Ground-state bootstrap of an anharmonic well in a magnetic field

A spinless particle of unit mass and charge moves in ℝ², with ħ = 1, in a uniform field B = 4 across the plane. H = ½(p − A)² + V, with A = ½B(−y, x) and
  V = 0.5(x² − 2)² + 0.25x + y² + 0.5x²y².
Bound the ground energy E₀ on both sides.

Bounds, including those on V and trial energies, are rounded outwards (lower ones down, upper ones up). Widths, growth factors and percentages come from the printed numbers, and keep two significant digits.

Expanded,
  H = 0.5p_x² + 0.5p_y² − 2xp_y + 2yp_x + 0.5x⁴ + 0.5x²y² + 3y² + 0.25x + 2.
Means are averaged over the symmetry y → −y with complex conjugation. The equations of motion are
  i[H, x] = p_x + 2y
  i[H, y] = p_y − 2x
  i[H, p_x] = 2p_y − 2x³ − xy² − 0.25
  i[H, p_y] = −2p_x − x²y − 6y
and stationarity gives
  O = y: ⟨p_y⟩ − 2⟨x⟩ = 0
  O = p_x: 2⟨p_y⟩ − 2⟨x³⟩ − ⟨xy²⟩ − 0.25 = 0
  O = xy: ⟨xp_y⟩ + ⟨yp_x⟩ − 2⟨x²⟩ + 2⟨y²⟩ = 0
  O = xp_x: ⟨p_x²⟩ + 2⟨xp_y⟩ + 2⟨yp_x⟩ − 2⟨x⁴⟩ − ⟨x²y²⟩ − 0.25⟨x⟩ = 0
  O = yp_y: ⟨p_y²⟩ − 2⟨xp_y⟩ − 2⟨yp_x⟩ − ⟨x²y²⟩ − 6⟨y²⟩ = 0
No operator lowers the ground energy, so ⟨O†[H, O]⟩ ≥ 0:
  O = x − iy: −⟨xp_y⟩ + ⟨yp_x⟩ + 2⟨x²⟩ + 2⟨y²⟩ + 1 ≥ 0
  O = p_x + ip_y: −2⟨p_x²⟩ − 2⟨p_y²⟩ + 2⟨x³p_y⟩ − ⟨x²yp_x⟩ + ⟨xy²p_y⟩ − 6⟨yp_x⟩ + 0.25⟨p_y⟩ + 3.5⟨x²⟩ + 0.5⟨y²⟩ + 3 ≥ 0
  O = p_x − ip_y: 2⟨p_x²⟩ + 2⟨p_y²⟩ − 2⟨x³p_y⟩ + ⟨x²yp_x⟩ − ⟨xy²p_y⟩ + 6⟨yp_x⟩ − 0.25⟨p_y⟩ + 3.5⟨x²⟩ + 0.5⟨y²⟩ + 3 ≥ 0
  O = p_x − ix: −⟨p_x²⟩ + 2⟨xp_y⟩ − 2⟨yp_x⟩ − 2⟨x⁴⟩ − ⟨x²y²⟩ + 3⟨x²⟩ + 0.5⟨y²⟩ − 0.25⟨x⟩ + 0.5 ≥ 0
  O = p_y − iy: −⟨p_y²⟩ + 2⟨xp_y⟩ − 2⟨yp_x⟩ − ⟨x²y²⟩ + 0.5⟨x²⟩ − 6⟨y²⟩ + 3.5 ≥ 0
Products of x and p are Weyl-ordered.

The lowest Landau level and V ≥ −0.358, which a sum of squares proves, give E₀ ≥ 1.642. With mixed moments, H equals 2.1 + v†Gv, where the positive pivots of G's Gaussian elimination show that it is a sum of squares:
  v = (p_y, ip_x, ixy, x², iy, x, 1), G = [0.5, −0.4664, 0.0061, 0, −1.184, −1, 0; −0.4664, 0.5, 0, −0.1217, 1, 0.9416, 0.2443; 0.0061, 0, 0.5, −0.0118, 0, −0.0115, 0.0238; 0, −0.1217, −0.0118, 0.5, 0.1976, 0, −1.002; −1.184, 1, 0, 0.1976, 3, 2.355, −0.3966; −1, 0.9416, −0.0115, 0, 2.355, 2.004, 0.00025; 0, 0.2443, 0.0238, −1.002, −0.3966, 0.00025, 2.0256], pivots ≈ 0.50, 0.065, 0.50, 0.27, 0.027, 0.0018, 0.018
So E₀ ≥ 2.1.

By themselves, squares O†O with O above weight 2 add nothing, since their leading terms can't cancel. They count in the rows that impose both ⟨O†O⟩ ≥ 0 and ⟨O†[H, O]⟩ ≥ 0. The weights are 1 for x and y and 2 for each momentum. The table has the least and greatest ⟨H⟩ that the constraints allow, for all O up to a weight, from exactly checked semidefinite duals. The width between them is relative to E₀ − min V ≈ 3.08.

constraints | free moments | lower | upper | width | seconds
squares only | 16 | 2.12 | none | — | 0.05
both, weight 2 | 13 | 2.12 | 3.66 | 0.50 | 0.07
both, weight 3 | 27 | 2.7127 | 3.55 | 0.27 | 0.2
both, weight 4 | 43 | 2.7194269 | 3.32 | 0.19 | 1
both, weight 5 | 70 | 2.71942835 | 2.741 | 0.0070 | 6
both, weight 6 | 99 | 2.71942835 | 2.71942866 | 1.0×10⁻⁷ | 32

A trial state with 46 oscillator states a mode gives E₀ ≤ 2.71942836. With constraints left out at weight 5, and a looser tolerance that alone can cost up to 3×10⁻⁸, each bound's distance from the opposite end of the best interval, [2.71942835, 2.71942836], grows by the factor in brackets:

restriction | lower | upper
momenta appear in no product | 2.669 (×5.0×10⁶) | 3.60 (×41)
no product of two momenta | 2.7194266 (×180) | 3.32 (×28)
no O above weight 2 mixes variables | 2.71853 (×90000) | 3.38 (×31)
⟨O†[H, O]⟩ ≥ 0 only to weight 4, stationarity kept | 2.7194269 (×150) | 3.32 (×28)
⟨O†O⟩ only to weight 4 | 2.71942824 (×12) | 3.31 (×27)

With ⟨H⟩ at most the trial state's energy, the constraints bound other means, beside uncertified values.

mean of | certified at weight 5 | an optimum with squares only
L = xp_y − yp_x | [3.11633, 3.11634] | 3.32
x² + y² | [1.89858, 1.89859] | 2.13
x | [−1.24640, −1.24639] | −0.031
x² − y² | [1.51640, 1.51642] | 1.88
(x² + y²)² | [4.61180, 4.61182] | not fixed

The trial states (x + iy)ᵐ exp(−(x² + y²)/4v) have energies
  m = 0: 0.25/v + 2 + 3v + 2v² ≤ 3.875 at v = 0.25
  m = 1: 0.5/v + 6v + 6v² ≤ 3.869 at v = 0.24
  m = 2: 0.75/v − 2 + 9v + 12v² ≤ 3.966 at v = 0.23
At B = 0, weight 5 and a trial state put the ground energy in [1.878905, 1.878941], so the diamagnetic shift is in [0.8404873, 0.8405234]. Keeping the zero-field state adds B²⟨x² + y²⟩/8 ≈ 3.47, which is 310% above the shift's upper bound. In other fields, at weight 5:

B | E₀ | ⟨xp_y − yp_x⟩
2 | [2.138971, 2.139023] | [1.3637, 1.3639]
6 | [3.46, 4.10] | [4.35, 5.03]
8 | [4.30, 4.95] | [6.18, 7.02]